Solvable potentials from below for a sextic potential in three dimensions

A particle in three dimensions has H = −∇² + V with V = r⁶ (ħ²/2m = 1). E₀ < E₁ < … are its levels among radial states. Bound the first levels from below, each by its own solvable potential, and enclose the spacing E₁ − E₀.

Bounds are rounded outwards (lower ones down, upper ones up). Percentages and bounds on E₁ − E₀ come from the rounded numbers as printed.

Here ∇²ψ = ψ″ + 2ψ′/r, with weight r².

By the min–max principle, V ≥ V₀ + C everywhere puts each level at least C above the matching level of V₀. The best V₀ can differ for each n.

Level n = 0. The harmonic potential V₀ = 9r²/4 has levels eₙ = (3/2)(4n + 3). Since
  V − V₀ + 4/3 = r⁶ − 9r²/4 + 4/3 = r²(r² − 1)² + 2(r² − 13/16)² + 5/384 ≥ 0
min–max gives E₀ ≥ 9/2 − 4/3 = 19/6.

Level n = 1. The harmonic potential V₀ = 25r²/4 has levels eₙ = (5/2)(4n + 3). Since
  V − V₀ + 49/8 = r⁶ − 25r²/4 + 49/8 = r²(r² − 3/2)² + 3(r² − 17/12)² + 5/48 ≥ 0
min–max gives E₁ ≥ 35/2 − 49/8 = 91/8.

Level n = 2. The harmonic potential V₀ = 9r² has levels eₙ = 3(4n + 3). Since
  V − V₀ + 32/3 = r⁶ − 9r² + 32/3 = r²(r² − 2)² + 4(r² − 13/8)² + 5/48 ≥ 0
min–max gives E₂ ≥ 33 − 32/3 = 67/3.

Upper bounds. The eigenvalues of H on any two-dimensional subspace, its Ritz values, lie above E₀ and E₁ in turn. Take φ = e^(−3r²/2) and the orthogonal χ = (r² − 1/2)φ. Matrix elements are taken as (g, Hh) = ∫(g′h′ + Vgh). Averaging over the normalized φ², ⟨rⁿ⁺²⟩/⟨rⁿ⟩ = (n + 3)/6, so ⟨r²⟩ = 1/2, ⟨r⁴⟩ = 5/12, ⟨r⁶⟩ = 35/72, ⟨r⁸⟩ = 35/48 and ⟨r¹⁰⟩ = 385/288. Then
  (φ, Hφ) = ⟨r⁶ + 9r²⟩ = 35/72 + 9/2 = 359/72
  (φ, Hχ) = ⟨r⁸ − r⁶/2 + 9r⁴ − 21r²/2⟩ = 35/48 − 35/144 + 15/4 − 21/4 = −73/72
  (χ, Hχ) = ⟨r¹⁰ − r⁸ + 37r⁶/4 − 21r⁴ + 49r²/4⟩ = 385/288 − 35/48 + 1295/288 − 35/4 + 49/8 = 119/48
  ‖χ‖² = ⟨r⁴ − r² + 1/4⟩ = 5/12 − 1/2 + 1/4 = 1/6
The Ritz values solve (E − 359/72)(E − 119/8) = 5329/864, so E₀ ≤ 715/72 − √((89/18)² + 5329/864) < 4.4 and E₁ ≤ 715/72 + √((89/18)² + 5329/864) < 15.5.

So 3.1 ≤ E₀ ≤ 4.4 and 11.3 ≤ E₁ ≤ 15.5, which gives 6.9 ≤ E₁ − E₀ ≤ 12.4. Numerically (not certified) the levels are 4.34, 14.94 and 29.30, so the lower bounds 3.1, 11.3 and 22.3 miss by 12%, 34% and 66% of the first spacing.